A donor in a parabolic well and a perpendicular magnetic field

The confinement has ω_z = 1, and B = 0.5 lies along z. In effective atomic units and without spin, H = ½(p + A)² + ½z² − 1/r, with A = (−0.25y, 0.25x, 0). Enclose E, the lowest level with L_z = m = −2 and even parity under z → −z, in the 3D continuum.

Bounds, including intermediate ones, are rounded outwards (lower ones down, upper ones up), and each ε up to which W ≥ 0 is proved is rounded down. Gaps and percentages come from the printed numbers.

In this sector H = H₀ − 1/r with H₀ = ½p² + 0.03125ρ² + ½z² − 0.5, where ρ² = x² + y². Its transverse frequency is 0.25. Its spectrum in the sector starts at E₀ = 3·0.25 + 0.5·1 − 0.5 = 0.75.

Dropping the harmonic terms leaves the Coulomb level n = 3, so E ≥ −1/18 − 0.5. By the diamagnetic inequality, 0.395(p + A)² − 1/r ≥ −0.5/0.79. The rest of H is at least 0.2816, so E ≥ −0.3514. The tangent 0.03125ρ² ≥ 0.4399 − 1.54875/ρ² turns |m| = 2 into 0.95 and n into 1.95, so dropping the well in z, E ≥ −0.1916. Giving 0.135p² to the attraction puts its level n = 3 at −(1/18)/0.27. Then H₀ − 0.135p² starts at 1.25·√0.73 − 0.5 ≥ 0.5680. Together, E ≥ 0.3622. From above, the trial function r² e^(−λr) with nℓ = 3d has ⟨H⟩ = 0.5λ² − (1/3)λ − 0.5 + 1.375/λ², and λ = 1.4 gives E ≤ 0.7149.

To prove E ≥ ε, show that H − ε has no negative eigenvalue. For a share t of the kinetic energy, write H − ε = [t(p² + λ²)/2 − 1/r] + W. The bracket is diagonal in the Sturmians, which are Coulomb functions with the common exponent λ and ⟨1/r⟩ = 1. Its entries are tλn − 1, with n = radial nodes + ℓ + 1, so only the first few are negative. If W ≥ 0, then W ≥ WP(PWP)⁻¹PW for any projector P (Aronszajn), and with P on a few Sturmians that leaves a finite matrix. For one function φ, with w = ⟨s, Wφ⟩ on each Sturmian s, the determinant changes sign, so that one negative eigenvalue is lifted, if ⟨φ, Wφ⟩ + Σw²/(tλn − 1) < 0. Sturmians left out of a table have w = 0.

Take t = 0.203, λ = 1.5 and ε = 0.384. Then H₀ − 0.1015p² starts at 1.25·√0.797 − 0.5 ≥ 0.61593. That is at least ε + tλ²/2 = 0.612375, so W ≥ 0. For the single Sturmian φ with nℓ = 3d,
  Wφ = [3.5865/r − 2.009 + 0.03125ρ² + ½z²]φ.
The table has each operator's element between s and φ at λ = 1. By scaling, w is their sum with the weights −2.009/1.5 ≈ −1.3393, 0.03125/1.5³ ≈ 0.0092593 and 0.5/1.5³ ≈ 0.14815, plus 3.5865 for s = φ.
s (nℓ) | overlap | ρ² | z² | w | tλn − 1 | w²/(tλn − 1)
3d | 3 | 36 | 6 | 0.7908 | −0.0865 | −7.230
4d | −√6/2 | −18√6 | −3√6 | 0.1434 | 0.218 | 0.09433
5d | 0 | 36√21/7 | 6√21/7 | 0.8001 | 0.5225 | 1.225
5g | 0 | −30√7/7 | 30√7/7 | 1.575 | 0.5225 | 4.748
6d | 0 | −9√14/7 | −3√14/14 | −0.1633 | 0.827 | 0.03225
6g | 0 | 3√70/7 | −3√70/7 | −0.4980 | 0.827 | 0.2999
The last column and ⟨φ, Wφ⟩ = 0.7908 add up to −0.040 < 0. That lifts the bracket's only negative entry, so E ≥ 0.384.

A mixture φ = Σ c·s does better, at t = 0.13, λ = 2 and ε = 0.392. Then H₀ − 0.065p² starts at 1.25·√0.87 − 0.5 ≥ 0.66592. That covers ε + tλ²/2 = 0.652. With ⟨X⟩ for ⟨s, Xφ⟩ at λ = 2,
  w = ⟨s, Wφ⟩ = 1.74·n·c − 2.892⟨1⟩ + 0.03125⟨ρ²⟩ + 0.5⟨z²⟩.
s (nℓ) | c | ⟨1⟩ | ⟨ρ²⟩ | ⟨z²⟩ | w | tλn − 1 | w²/(tλn − 1)
3d | 20 | 35.511 | 143.25 | 18.915 | 15.636 | −0.22 | −1111.3
4d | −9 | −30.24745 | −233.0417 | −28.71413 | 3.1960 | 0.04 | 255.36
5d | 0 | 7.19398 | 169.349 | 17.3995 | −6.8131 | 0.3 | 154.73
5g | −3 | −7.50000 | −89.4563 | 27.5813 | 6.5851 | 0.3 | 144.55
6d | 1 | 3.0000 | −31.600 | 1.3625 | 1.4578 | 0.56 | 3.7950
6g | 0 | 2.3717 | 63.194 | −4.4938 | −7.1310 | 0.56 | 90.806
7d | 0 | −1.50000 | −34.5099 | −7.96137 | −0.72112 | 0.82 | 0.634
7g | 0 | 0 | −11.4399 | −13.5898 | −7.1524 | 0.82 | 62.386
7i | 0 | 0 | 18.7295 | −18.7295 | −8.7795 | 0.82 | 94.000
8d | 0 | 0 | 23.597 | 4.2453 | 2.8601 | 1.08 | 7.5742
8g | 0 | 0 | −5.3739 | 9.5455 | 4.6048 | 1.08 | 19.634
8i | 0 | 0 | −5.0057 | 5.0057 | 2.3464 | 1.08 | 5.0978
9d | 0 | 0 | −4.6162 | −0.76936 | −0.52894 | 1.34 | 0.209
9g | 0 | 0 | 2.02582 | −2.02582 | −0.94960 | 1.34 | 0.673
Here Σ cw = 265.7 and the last column sums to −271.9. Their total is negative, so E ≥ 0.392.

Now P takes all Sturmians with n ≤ N. The upper bound is Rayleigh–Ritz's in the same shells, with its own λ, and both are checked in interval arithmetic.
N | functions | λ | t | lower | upper | gap/binding | seconds, given λ
3 | 1 | 1.6 | 0.186 | 0.389 | 0.72 | 0.97 | 0.01
4 | 2 | 1.4 | 0.215 | 0.396 | 0.66 | 0.77 | 0.01
5 | 4 | 1.8 | 0.1524 | 0.4031 | 0.473 | 0.20 | 0.01
7 | 9 | 2 | 0.1295 | 0.4072 | 0.422 | 0.043 | 0.01
9 | 16 | 2 | 0.1291 | 0.40814 | 0.4112 | 0.0090 | 0.02
12 | 30 | 2 | 0.129 | 0.408536 | 0.40889 | 0.0010 | 0.02
16 | 56 | 3 | 0.06648 | 0.4085754 | 0.4085889 | 4.0e-5 | 0.04
22 | 110 | 3 | 0.06647 | 0.40858186 | 0.408582215 | 1.0e-6 | 0.07
30 | 210 | 4 | 0.039 | 0.40858219703 | 0.40858219722 | 5.6e-10 | 0.06
The binding energy obeys 0.34141780278 ≤ E₀ − E ≤ 0.34141780297, and relative gaps use its lower end. The earlier lower bounds fall short of the best upper one by 282% (free atom), 223% (diamagnetic inequality), 176% (tangent), 14% (shared kinetic energy), 7.2% (one-function projection) and 4.9% (mixture). For a host like InP (mass 0.08, permittivity 12.5) the energy unit is 13.9 meV, so this level lies about 4.75 meV below E₀ at 4.81 T.

Keeping only the lowest angular momenta, at N = 16 and the same λ, with t searched afresh:
max ℓ | its weight in ψ at N = 30 (uncertified) | lower | upper
2 | 0.8670 | 0.373 | 0.64
4 | 0.1139 | 0.4032 | 0.455
6 | 0.0165 | 0.40785 | 0.4178
8 | 0.0023 | 0.40847 | 0.4103
10 | 3.0e-4 | 0.408570 | 0.40885

At N = 16 and λ = 3, a small t leaves more Sturmians with tλn < 1, and a large t makes W ≥ 0 fail sooner:
t | 1/(tλ) | W ≥ 0 is proved up to ε = | lower
0.007 | 47.6 | 0.7141 | none found
0.02 | 16.7 | 0.6474 | none found
0.04 | 8.33 | 0.5447 | 0.40827
0.06648 | 5.01 | 0.4085754 | 0.4085754
0.13 | 2.56 | 0.0809 | 0.080

The best Ritz function's moments (uncertified), with the first trial's in brackets, are ⟨1/r⟩ ≈ 0.363 (0.467), ⟨ρ²⟩ ≈ 9.64 (6.12) and ⟨z²⟩ ≈ 0.488 (1.02).

Other levels, bounded the same way:
sector | level | lower | upper | level − E ≥ | ≤
m = 0, even in z | 1 | −0.20428 | −0.20427 | −0.61287 | −0.61285
m = 0, odd in z | 1 | 1.14774 | 1.14775 | 0.73915 | 0.73917
m = −1, even in z | 1 | 0.28222 | 0.28223 | −0.12637 | −0.12635

The sector's lowest level of H + gρ² is concave in g, and its slope is the mean ⟨ρ²⟩. So the chords between lower bounds at ±g and E ≤ 0.40858219722 enclose that mean.
g | lower at g | lower at −g | mean ≥ | ≤
0.009 | 0.49054823306 | 0.31558484173 | 9.1 | 10.4
0.0009 | 0.41720314269 | 0.39985344479 | 9.57 | 9.70
0.00009 | 0.40944907211 | 0.40771424412 | 9.631 | 9.644
The magnetic moment is −dE/dB = 1 − 0.125⟨ρ²⟩, so it lies between −0.2055 and −0.2038.